Ground state of 6 particles with the inverse-cube repulsion 1/r³ on a cone

6 identical classical particles lie on the cone z = 2ρ, ρ ≤ 1 (ρ is the distance from the z axis). Each of the 15 pairs adds v = 1/r³, with r the straight-line distance. Enclose the lowest energy E₀ over all configurations.

Bounds, including the cost of any other n, are rounded outwards (lower ones down, upper ones up). Gaps come from the printed bounds, and shares of the gap are rounded so that they add up.

The tangent in r² at r = 1.94 gives v ≥ 0.3424 − 0.054587r² (rounded outwards). All points lie in a ball of squared radius 1.5625, so Σ_pairs r² ≤ 56.25, and E₀ ≥ 2.06. A regular 6-gon at ρ = 1 has the distances 1, 1.732, 2. Unrounded, they give v = 1.00, 0.192, 0.125, so E₀ ≤ 7.53.

The best of 600 numerical descents (point group Cs), with its particles grouped by place on the meridian, and with distances and energies from the unrounded positions:
particles | ρ | z | azimuths φ (°) | nearest r | Σv within
1 | 0 | 0 | – | 1.133 | 0
1 | 0.507 | 1.013 | 52 | 1.133 | 0
4 | 1 | 2 | 0 104 190 274 | 1.27 to 1.34 | 1.7165
Pairs between rows add 0.6882 (1 with 2), 0.3578 (1 with 3), 1.3671 (2 with 3). The total, verified and rounded up, gives E₀ ≤ 4.130.

Let K(x, x′) = Σ_m K_m(s, s′) cos m(φ − φ′), s being the place on the meridian. If each K_m is a positive semidefinite form in a few functions of s, then Σ_ij K, with i = j included, is a sum of squares. Subtracting it and sharing the one-body terms among the pairs gives E₀ ≥ 15 min [v − 2K(x, x′) + W(x) + W(x′)] with W = −K(x, x)/5. With functions adapted to the trial configuration above, a semidefinite program picks K at sampled positions, and the minimum is then bounded rigorously on small cells that cover all positions. Its dual, the relaxed optimum, is a pair distribution that no configuration need have. The table gives its (uncertified) particle count and mean z in zones cut midway between the rows above, omitting zones with under 0.01 and merging neighbours whose means nearly coincide. Gaps are relative to 6a|v′(a)| = 8.79, with a = 1.27 the median nearest distance.
functions for m = 0, 1, … | relaxed optimum | lower bound | gap | seconds
3 1 | 1 at ≈0, 5 at 2 | 2.97 | 13% | 6.1
4 2 1 | 0.91 at ≈0, 0.51 at 1, 4.58 at 2 | 3.866 | 3.0% | 7.0
5 3 2 1 1 | 0.99 at ≈0, 0.82 at 1.01, 4.19 at 2 | 4.074 | 0.64% | 7.3
7 5 4 3 2 1 | 0.98 at ≈0, 0.74 at 0.99, 4.28 at 2 | 4.087 | 0.49% | 9.0
10 8 6 5 4 3 2 2 1 1 | 0.98 at ≈0, 0.77 at 0.99, 4.25 at 2 | 4.100 | 0.34% | 8.8

A harmonic costs nothing on a thin ring where its own sum vanishes. On the trial's largest row, the unrounded angles give Σ_ij cos m(φ − φ′) = 0.07, 0.09, 0.43, 13.75, 2.02, 0.59, 1.36, 8.39, 6.68 for m = 1 to 9. Of the best kernel's gap of 0.030 (with shares from unrounded values), 62% is the trial's Σ_ij K, led by m = 0 (23%), m = 3 (21%), m = 1 (6%) and m = 7 (6%). Passing from sampled positions to whole cells loses 6%, and the rest is pairs above the minimum.

The number n of particles with z < 1.5 is 2 in the trial and 1.75 in the best kernel's relaxed optimum. Once n is fixed, pairs with two, one or no particles there can have separate minima. For n = 2 a new kernel gives 1 × 0.356746 + 8 × 0.282232 + 6 × 0.250795 ≥ 4.119. One more kernel is made for n = 0 to 1 together and one for n = 3 to 6 together (25 s in all), and each n takes the best bound from any kernel, the earlier ones included:
n | E, at least
0 | 6.566
1 | 4.250
2 | 4.119
3 | 4.634
4 | 5.239
5 to 6 | 5.813
Every ground state thus has n = 2, and any other n costs at least 0.12 more. In all, 4.119 ≤ E₀ ≤ 4.130, a gap of 0.13% against the tangent's 24%.